Entropy of multiple bonds with restricted valence on the square lattice

Each edge of the infinite square lattice has a bond order from 0 to 2, and the four orders at a vertex must sum to 0, 2 or 5. All such assignments have weight 1. Bound κ = lim Z^(1/N), where Z sums these weights on a rectangle of N vertices, with the outgoing edges free. The entropy per vertex is ln κ.

Bounds are rounded outwards (lower ones down, upper ones up), and the gaps between them come from the printed numbers.

Let λₙ and μₙ be the growth factors of Z per row on an open strip and on a cylinder, with rows of n vertices. Building Z column by column instead uses a matrix S that is symmetric, because the weights are mirror symmetric. Rayleigh's principle for S, with half of a strip as trial vector, gives κ^(n−m) ≥ λₙ/λₘ for even m < n, and tr Sⁿ gives κⁿ ≤ μₙ for even n (Calkin–Wilf).

Each growth factor is the top eigenvalue of a transfer matrix T, in which a row stands for the n edges that lead to the next. Rows equivalent under spatial symmetry form one class. Entry (i, j) sums the weights of all rows of class j that can follow one of class i. Rows that are forbidden, or that nothing can follow, are left out.

With no vertices a row is one free edge, so λ₀ = 3.
Strip of 1, on 0, 1, 2: T = [4 3 3; 3 3 3; 3 3 2] has the characteristic factor x³ − 9x² − x + 3, so λ₁ ≈ 9.0738.
Strip of 2, on 00, 01, 02, 11, 12, 22: T = [6 8 8 3 6 3; 4 7 7 3 6 3; 4 7 6 3 5 2; 3 6 6 3 6 3; 3 6 5 3 5 2; 3 6 4 3 4 2] maps (53, 46, 42, 41, 37, 34) to (1469, 1275, 1162, 1134, 1021, 942), so 1021/37 ≤ λ₂ ≤ 1275/46. Numerically, λ₂ ≈ 27.679.
Cylinder of 2, joined both ways round, on 00, 01, 02, 11, 12, 22: T = [4 0 2 3 0 3; 0 4 3 0 3 0; 1 3 3 0 2 0; 3 0 0 3 0 3; 0 3 2 0 3 0; 3 0 0 3 0 2] maps (43, 19, 20, 34, 15, 31) to (407, 181, 190, 324, 142, 293), so 293/31 ≤ μ₂ ≤ 324/34. Numerically, μ₂ ≈ 9.4879.
Strip of 3, on 000, 001, 002, 010, 011, 012, 020, 021, 022, 101, 102, 111, 112, 121, 122, 202, 212, 222: T = [9 12 12 5 8 8 6 8 8 4 8 3 6 3 6 4 3 3; 6 10 10 4 7 7 4 7 7 4 8 3 6 3 6 4 3 3; 6 10 8 4 7 6 4 7 6 4 7 3 5 3 5 3 2 2; 5 8 8 6 8 8 5 8 8 3 6 3 6 3 6 3 3 3; 4 7 7 4 7 7 4 7 7 3 6 3 6 3 6 3 3 3; 4 7 6 4 7 6 4 7 5 3 5 3 5 3 5 2 2 2; 6 8 8 5 8 8 4 6 6 3 6 3 6 2 4 3 3 2; 4 7 7 4 7 7 3 5 5 3 6 3 6 2 4 3 3 2; 4 7 6 4 7 5 3 5 5 3 5 3 5 2 4 2 2 2; 4 8 8 3 6 6 3 6 6 4 8 3 6 3 6 4 3 3; 4 8 7 3 6 5 3 6 5 4 7 3 5 3 5 3 2 2; 3 6 6 3 6 6 3 6 6 3 6 3 6 3 6 3 3 3; 3 6 5 3 6 5 3 6 5 3 5 3 5 3 5 2 2 2; 3 6 6 3 6 6 2 4 4 3 6 3 6 2 4 3 3 2; 3 6 5 3 6 5 2 4 4 3 5 3 5 2 4 2 2 2; 4 8 6 3 6 4 3 6 4 4 6 3 4 3 4 2 2 1; 3 6 4 3 6 4 3 6 4 3 4 3 4 3 4 2 1 1; 3 6 4 3 6 4 2 4 4 3 4 3 4 2 4 1 1 2] maps (43, 37, 34, 36, 32, 29, 33, 29, 27, 32, 29, 29, 26, 26, 24, 27, 23, 22) to (3621, 3131, 2856, 3051, 2715, 2447, 2817, 2474, 2277, 2717, 2476, 2415, 2174, 2174, 2006, 2258, 1960, 1838), so 2415/29 ≤ λ₃ ≤ 2476/29. Numerically, λ₃ ≈ 84.457.
Cylinder of 3, on 000, 001, 002, 011, 012, 022, 111, 112, 122, 222: T = [5 3 6 6 6 6 1 3 3 1; 1 6 5 3 8 3 1 3 3 1; 2 5 4 3 8 3 1 2 3 0; 2 3 3 4 6 4 1 3 3 1; 1 4 4 3 6 2 1 3 2 1; 2 3 3 4 4 2 1 3 2 1; 1 3 3 3 6 3 1 3 3 1; 1 3 2 3 6 3 1 2 3 0; 1 3 3 3 4 2 1 3 1 1; 1 3 0 3 6 3 1 0 3 0] maps (38, 31, 29, 27, 25, 23, 24, 22, 20, 18) to (1075, 887, 825, 774, 703, 658, 686, 617, 573, 515), so 617/22 ≤ μ₃ ≤ 774/27. Numerically, μ₃ ≈ 28.424.

Each eigenvalue lies between a Rayleigh quotient and the largest ratio (Tv)ᵢ/vᵢ of a positive vector (Collatz–Wielandt), and what follows uses those enclosures unrounded, or the exact values. The table takes the best m, and gives the least gap so far in ln κ over the entropy, Δ ≈ 1.12 per vertex.
n | m | κ ≥ | κ ≤ | gap/Δ | time
1 | 0 | 3.0245 | – | – | <0.01 s
2 | 0 | 3.0374 | 3.0803 | 1.3% | <0.01 s
3 | 2 | 3.0513 | – | 0.84% | <0.01 s
4 | 2 | 3.05141 | 3.05154 | 0.0038% | <0.01 s
5 | 4 | 3.051500 | – | 0.0012% | <0.01 s
6 | 4 | 3.05150120 | 3.05150191 | 2.1×10⁻⁵% | 0.01 s
7 | 6 | 3.05150178 | – | 3.8×10⁻⁶% | <0.01 s
8 | 6 | 3.0515017853 | 3.0515017904 | 1.5×10⁻⁷% | 0.07 s

Altogether 1.1156338580 ≤ ln κ ≤ 1.1156338598. With activities exp(∓0.0001/2) for state 2, μ₈ gives κ ≤ 3.0514208141 and κ ≤ 3.0515827713. By convexity, with κ ≥ 3.0515017853, its share ρ of the edges obeys 0.265352 ≤ ρ ≤ 0.265394.